Temple and Schur bounds for Cu₅ as an edge-capped square

All 5 sites are Cu²⁺ (s = 1/2). H = Σ J Sᵢ·Sⱼ over 6 bonds (model values, cm⁻¹):
J = 80 on 1–2
J = 60 on 1–4, 3–4
J = 40 on 1–5, 2–3
J = −20 on 2–5
Bound E(S), the lowest energy of total spin S, and find the ground state's spin.

Bounds are rounded outwards (lower ones down, upper ones up), and the terms of Schur's sum are rounded up. Errors and differences come from the printed numbers.

With S(…) summing spins, H is H₀ = 60 S(1,3)·S(2,4) plus V = 20 S₁·S₂ + 40 S₁·S₅ − 20 S₂·S₃ − 20 S₂·S₅. If S(1,3), S(2,4) and S(1,2,3,4) have spins a, b and c, H₀ has Kambe's levels ε = −30 a(a+1) − 30 b(b+1) + 30 c(c+1). Piece by piece,
  20 S₁·S(2,5) ≥ −20×(1/2)×(1 + 1) = −20
  20 S₁·S₅ ≥ −20×(1/2)×(1/2 + 1) = −15
  −20 S₂·S₃ ≥ −20×(1/2)×(1/2) = −5
  −20 S₂·S₅ ≥ −20×(1/2)×(1/2) = −5
Pairs in several pieces get their full J: 2×20 = 40 on 1–5. So V ≥ −20 − 15 − 5 − 5 = −45.

By Weyl, a sector's nth level is at least its nth ε − 45; ρ is this bound for n = 2. Its first Kambe state has ⟨H⟩ = η ≥ E, where each bond of V adds J × projection factors × the dot product of the groups it joins. V's squared elements w to other states follow from 6j symbols, and only nonzero ones are listed. Temple gives E ≥ η − Σw/(ρ − η) if η < ρ. The Schur complement gives E ≥ L if L < ρ and Σ w/(ε − 45 − L) ≤ η − L.

S = 1/2, 5 multiplets: (a, b, c) = (1, 1, 0) at ε = −120, (1, 1, 1) at −60, (0, 0, 0) at 0, (0, 1, 1) at 0, …
  η = −120 + 20×(1/2)×(1/2)×(−2) + 0 − 20×(1/2)×(1/2)×(−2) + 0 = −120, and ρ = −105.
  To (1, 1, 1) at −60: w = (40 + 20)²×1/8 = 450
  To (0, 0, 0) at 0: w = (20 + 20)²×3/16 = 300
  To (0, 1, 1) at 0: w = 40²×1/16 = 100
  To (1, 0, 1) at 0: w = 20²×1/16 = 25
  Temple: E ≥ −120 − 875/15 ≥ −178.4, worse than Weyl's −165.
  Schur: L = −138.2 works, as 450/33.2 + 300/93.2 + 100/93.2 + 25/93.2 ≤ 13.555 + 3.219 + 1.073 + 0.269 = 18.116 ≤ 18.2.

S = 3/2, 4 multiplets: (a, b, c) = (1, 1, 1) at ε = −60, (0, 1, 1) at 0, (1, 0, 1) at 0, (1, 1, 2) at 60.
  η = −60 + 20×(1/2)×(1/2)×(−1) + 40×(1/4)×(1/2) − 20×(1/2)×(1/2)×(−1) − 20×(1/4)×(1/2) = −57.5, and ρ = −45.
  To (0, 1, 1) at 0: w = (2×20 + 40 + 2×20)²×1/32 = 450
  To (1, 0, 1) at 0: w = (2×20 − 2×20 − 20)²×1/32 = 12.5
  To (1, 1, 2) at 60: w = (40 + 20)²×5/64 = 281.25
  Temple: E ≥ −57.5 − 743.75/12.5 ≥ −117.0, worse than Weyl's −105.
  Schur: L = −75.7 works, as 450/30.7 + 12.5/30.7 + 281.25/90.7 ≤ 14.66 + 0.41 + 3.11 = 18.18 ≤ 18.2.

Diagonalization certifies −130.40 ≤ E(1/2) ≤ −130.39. Errors from that upper end, relative to η − E ≈ −120 + 130.39 = 10.39, with Schur and Ritz keeping the lowest Kambe states exactly:
  Weyl: ≥ −165 (333%)
  Temple: ≥ −178.4 (462%)
  1 state: ≥ −138.2 (75%), ≤ −120 (100%)
  2 states: ≥ −131.5 (11%), ≤ −127.2 (31%)
Second-order perturbation theory, −120 − 450/60 − 300/120 − 100/120 − 25/120 ≈ −131.04, is too low by 6.3% of η − E.

For other spins Weyl gives E(5/2) ≥ 15 from (1, 1, 2). So S = 1/2 is lowest, by between −75.7 + 130.39 = 54.69 and −57.5 + 130.4 = 72.9 cm⁻¹.